Contact forces on a line: energy bounds for ABCD with masses 4 : 1 : 3 : 1

Particles on a continuous line, at zero total momentum, have H = Σpᵢ²/2mᵢ − Σgᵢⱼ δ(xᵢ − xⱼ), with ħ = 1, masses m_A = 4, m_B = 1, m_C = 3 and m_D = 1, and couplings g_AB = 2, g_AC = −1, g_AD = 3, g_BC = −1, g_BD = 1 and g_CD = 4. Bound the bottom E of the spectrum of ABCD, and test its stability.

Bounds given as decimals are rounded outwards (lower ones down, upper ones up), and decimal values of ε down. Percentages come from the printed numbers.

Pairs. If the kinetic energy is shared out as Σaᵢⱼpᵢⱼ², with pᵢⱼ conjugate to xᵢ − xⱼ, each attractive pair contributes at least −g²/4a. With μ the reduced mass, the naive a = 1/(6μ) drops the pairs' overall motion, and Hall and Post's a = (mᵢ + mⱼ)/(2μΣm) does not. Their optimized version also mixes spectators' momenta into each pᵢⱼ (particles are numbered alphabetically). Percentages are gaps to the best upper bound, relative to its size.
The attractive pairs AB, AD, BD and CD get a = (5/24, 5/24, 1/3, 2/9) and E ≥ −24/5 − 54/5 − 3/4 − 18 = −687/20 (215%), or a = (25/72, 25/72, 2/9, 8/27) and E ≥ −72/25 − 162/25 − 9/8 − 27/2 ≥ −23.99 (120%). With p₁₂ = (p₁ − p₂)/2 + (29/80)p₃ + (3/8)p₄, p₁₄ = (p₁ − p₄)/2 + (31/142)p₂ − (4/71)p₃, p₂₄ = (p₂ − p₄)/2 − (89/382)p₁ − (62/191)p₃ and p₃₄ = (p₃ − p₄)/2 + (1/250)p₁ + (9/250)p₂, the shares can be a = (0.4501, 0.4550, 0.2569, 0.5690), rounded down, and E ≥ −15.17 (39%).

Orderings. Cut space into the orderings of the particles, and split each contact's g into shares y and y′ for the two orderings that meet there. In one ordering, give the particles numbers u that step up by y from left to right. Completing the squares |∂ᵢΨ + 2mᵢuᵢΨ|², with Σmu shifted to 0, absorbs those shares and leaves the energy ε = −2[Σmu² − (Σmu)²/Σm], so E ≥ min ε. One choice is y = g/2. Another is Barta's, 2mᵢuᵢ = −∂ᵢ ln ψ for ψ = exp(−Σκᵢⱼ|xᵢ − xⱼ|) with κ = μg, and then ε is ψ's local energy. Mirror images are counted together.
Here κ = 8/5 (AB), −12/7 (AC), 12/5 (AD), −3/4 (BC), 1/2 (BD) and 3 (CD).
ordering | ε for y = g/2 | 2mu from ψ | its ε
ABCD | −94/9 | −16/7, 37/20, −153/28, 59/10 | −24.75
ABDC | −382/9 | −16/7, 37/20, −1/10, 15/28 | −2.42
ACBD | −2 | −16/7, −111/28, 7/20, 59/10 | −20.74
ACDB | −118/9 | −16/7, −111/28, 49/10, 27/20 | −16.19
ADBC | −106/9 | −16/7, −11/10, 57/20, 15/28 | −5.37
ADCB | −46 | −16/7, −11/10, 57/28, 27/20 | −143/50
BACD | −70/9 | −27/20, 32/35, −153/28, 59/10 | −23.40
BADC | −478/9 | −27/20, 32/35, −1/10, 15/28 | −1.07
BCAD | −40/9 | −27/20, −57/28, −88/35, 59/10 | −19.80
BDAC | −76/9 | −27/20, −49/10, 40/7, 15/28 | −17.05
CABD | −40/9 | −15/28, −40/7, 7/20, 59/10 | −21.60
CBAD | −70/9 | −15/28, −57/20, −88/35, 59/10 | −22.31
Halving is limited by BADC, where u = (0, 1, 5/2, 9/2) and E ≥ −2[71 − 20²/9] = −478/9 (387%). Barta's choice is limited by ABCD, and gives E ≥ −24.75 (127%).

Best shares. Maximizing min ε, with y + y′ ≥ g at each contact, is a convex problem, whose solution is rounded here. The last column compares its multipliers with the orderings' probabilities in the best one-term trial state, each rounded so that they add up to 1.
ordering | y | ε | probability
ABCD | 1.32, −1.51, 2.53 | −12.54 | 0.089 / 0.061
ABDC | 1.18, −0.79, 1.47 | −12.49 | 0.056 / 0.090
ACBD | −0.48, 0.51, 2.36 | −12.60 | 0.017 / 0.029
ACDB | −0.46, 2.73, −1.36 | −12.52 | 0.053 / 0.078
ADBC | 0.87, 1.79, −1.57 | −12.52 | 0.053 / 0.051
ADCB | 0.28, 1.27, 0.57 | −12.52 | 0.040 / 0.094
BACD | 0.68, −0.74, 2.8 | −12.55 | 0.210 / 0.138
BADC | 0.82, 0.38, 1.2 | −12.51 | 0.136 / 0.205
BCAD | 0.32, −0.26, 2.72 | −12.58 | 0.054 / 0.078
BDAC | −1.14, 2.62, −0.54 | −12.59 | 0.155 / 0.097
CABD | −0.52, 0.66, 2.14 | −12.58 | 0.058 / 0.036
CBAD | −1.32, 1.34, 2.13 | −12.55 | 0.079 / 0.043
So E ≥ −12.60, and with six decimals in y, E ≥ −12.55 (15%, 0.09 s).

Upper bounds. The state exp(−Σ c × gap between neighbours) is continuous if each rate c depends only on the two groups that the gap separates, and an ordering then has weight Π1/c, as does its mirror image.
Barta's ψ has c = 16/7 (A|BCD), 27/20 (B|ACD), 15/28 (C|ABD), 59/10 (D|ABC), 61/140 (AB|CD), 25/4 (AC|BD) and 237/70 (AD|BC), and the weighted mean of its unrounded ε gives E ≤ −4.62. Rates (4.1, 1.8, 3.3, 4.9, 2.9, 6.1, 5.1) give −10.33, and a sum of six such terms gives −10.90 (10 s).

Result. The same method bounds the fragments, whose energies are the break-up thresholds. For the whole cluster, −12.55 ≤ E ≤ −10.90. The thresholds obey E(ACD) ≥ −10.71, E(CD) + E(AB) ≥ −7.60, E(ABD) ≥ −6.42 and E(BCD) ≥ −6.04, and the rest are no lower than the last, so ABCD is stable by at least 0.19.